Building a superpotential for the Pöschl–Teller well, one function at a time

In the continuum in three dimensions, H = −∇² + V(r) (ħ = 1, mass ½), with V(r) = −240 sech²(r). Bound the lowest level E with ℓ = 3 and with ℓ = 6 by factorizing H. Errors are relative to the binding energy.

Bounds are rounded outwards (lower ones down, upper ones up). Errors come from the printed numbers, unless stated otherwise.

For ℓ = 3 and any φ(r), let A = d/dr − 4/r + φ. On reduced radial functions H = A†A + L, where L = V + φ′ + 8φ/r − φ², so E ≥ inf L (Barta), as A†A ≥ 0. If the solution of Au = 0 has a finite norm and energy, it gives the upper bound ⟨L⟩. Maximizing inf L is a convex problem. Of 27 candidate terms, each step adds the one that does best and can be rounded and proved in interval arithmetic, with near ties going to the shorter formula. A few of the others, picked by rank, are compared with it, using unrounded and uncertified optima. The tables give each step's bounds, L at a few radii, and the time to round and prove the lower bound. Errors are measured from the middle of the node count's interval.

1. Alone, r e^(−0.5r) leaves an error of 0.80%. Using r e^(−0.25r²) instead would make it 3.4 times as large, and using r/(1 + r²) instead would make it 3.9 times as large. With φ = 16.4r e^(−0.5r), L = 147.6e^(−0.5r) − 8.2r e^(−0.5r) − 268.96r²e^(−r) − 240 sech²(r) ≥ −118.22, tightest at r ≈ 0.59.
2. Adding r e^(−0.25r²) removes 86% of the error. That gain would be 52% as large with r/(0.04 + r²), under 1% with 1/√r and under 1% with a constant. With φ = 6.7r e^(−0.5r) + 7.8r e^(−0.25r²), L = 60.3e^(−0.5r) − 3.35r e^(−0.5r) − 44.89r²e^(−r) − 240 sech²(r) + 70.2e^(−0.25r²) − 3.9r²e^(−0.25r²) − 104.52r²e^(−0.25r(2 + r)) − 60.84r²e^(−0.5r²) ≥ −117.42, tightest at r ≈ 0.52 and 1.0.
3. Adding r/√(1 + r²) removes 88% of the error. That gain would be 88% as large with r/(1 + r²), under 1% with 1/√r and under 1% with a constant. With φ = −0.4r e^(−0.5r) + 6.25r e^(−0.25r²) + 7.7835r/√(1 + r²), φ′ = 0.2(r − 2)e^(−0.5r) + 3.125(2 − r²)e^(−0.25r²) + 7.7835/(1 + r²)^(3/2) and L ≥ −117.301, tightest at r ≈ 0.53 and 0.94.
4. Adding r e^(−4r²) removes 91% of the error. That gain would be 90% as large with e^(−5r). With φ = 0.03r e^(−0.5r) + 4.96r e^(−0.25r²) + 8.8399r/√(1 + r²) − 0.193r e^(−4r²), φ′ = 0.015(2 − r)e^(−0.5r) + 2.48(2 − r²)e^(−0.25r²) + 8.8399/(1 + r²)^(3/2) + 0.193(8r² − 1)e^(−4r²) and L ≥ −117.2868, tightest at r ≈ 0.53 and 0.78.

A validated node count gives −117.285371 < E < −117.285370.
step | lower | error | upper | error | L(0.3) | L(0.44) | L(0.59) | L(0.76) | L(1) | time
1 | −118.22 | 0.80% | u ∉ L² | – | −112.64 | −116.91 | −118.22 | −117.34 | −115.19 | 10 ms
2 | −117.42 | 0.11% | u ∉ L² | – | −116.45 | −117.32 | −117.37 | −117.24 | −117.40 | 30 ms
3 | −117.301 | 0.013% | −117.2853619 | 7.3×10⁻⁶% | −117.208 | −117.286 | −117.296 | −117.280 | −117.290 | 70 ms
4 | −117.2868 | 0.0012% | −117.2853666 | 3.3×10⁻⁶% | −117.2864 | −117.2867 | −117.2867 | −117.2867 | −117.2588 | 0.1 s

Refitting without one term multiplies the final unrounded error by 1.1 (r e^(−0.5r)), 270 (r e^(−0.25r²)), 91 (r/√(1 + r²)) and 11 (r e^(−4r²)). At step 2 the dual optimum (uncertified), the lowest-energy distribution that these terms can't rule out, puts probabilities 0.83 and 0.17 at r ≈ 0.518 and 1.04. Its ⟨r⟩ ≈ 0.607 and ⟨V⟩ ≈ −170 compare with the true 0.601 and −170.

For ℓ = 6, L = V + φ′ + 14φ/r − φ².

1. Alone, r e^(−0.5r) leaves an error of 7.2%. Using r/(1 + r²) instead would make it 1.1 times as large, and using r e^(−0.25r²) instead would make it 1.4 times as large. With φ = 14.3r e^(−0.5r), L = 214.5e^(−0.5r) − 7.15r e^(−0.5r) − 204.49r²e^(−r) − 240 sech²(r) ≥ −55.7, tightest at r ≈ 0.55.
2. Adding r/√(4 + r²) removes 87% of the error. That gain would be 96% as large with r e^(−r). With φ = 18r e^(−0.5r) − 4.13r/√(4 + r²), L = −61.95/√(4 + r²) + 270e^(−0.5r) − 9r e^(−0.5r) − 17.0569r²/(4 + r²) + 148.68r²e^(−0.5r)/√(4 + r²) + 4.13r²/(4 + r²)^(3/2) − 324r²e^(−r) − 240 sech²(r) ≥ −52.44, tightest at r ≈ 0.83.
3. Adding r e^(−4r²) removes 91% of the error. That gain would be 79% as large with r/(4 + r²). With φ = 18.6r e^(−0.5r) − 4.864r/√(4 + r²) − 1.86r e^(−4r²), φ′ = 9.3(2 − r)e^(−0.5r) − 19.456/(4 + r²)^(3/2) + 1.86(8r² − 1)e^(−4r²) and L ≥ −51.986, tightest at r ≈ 0.88.

A validated node count gives −51.9431 < E < −51.9430.
step | lower | error | upper | error | L(0.5) | L(0.69) | L(0.87) | L(1) | L(1.1) | time
1 | −55.7 | 7.2% | u ∉ L² | – | −55.5 | −54.6 | −52.0 | −50.3 | −49.4 | 10 ms
2 | −52.44 | 0.96% | u ∉ L² | – | −48.00 | −51.92 | −52.41 | −52.10 | −51.85 | 30 ms
3 | −51.986 | 0.083% | u ∉ L² | – | −51.961 | −51.935 | −51.986 | −51.949 | −51.881 | 70 ms

At step 3 the dual optimum (uncertified), the lowest-energy distribution that these terms can't rule out, puts probabilities 0.10, 0.85 and 0.05 at r ≈ 0.52, 0.88 and 1.6. Its ⟨r⟩ ≈ 0.880 and ⟨V⟩ ≈ −123 compare with the true 0.878 and −122.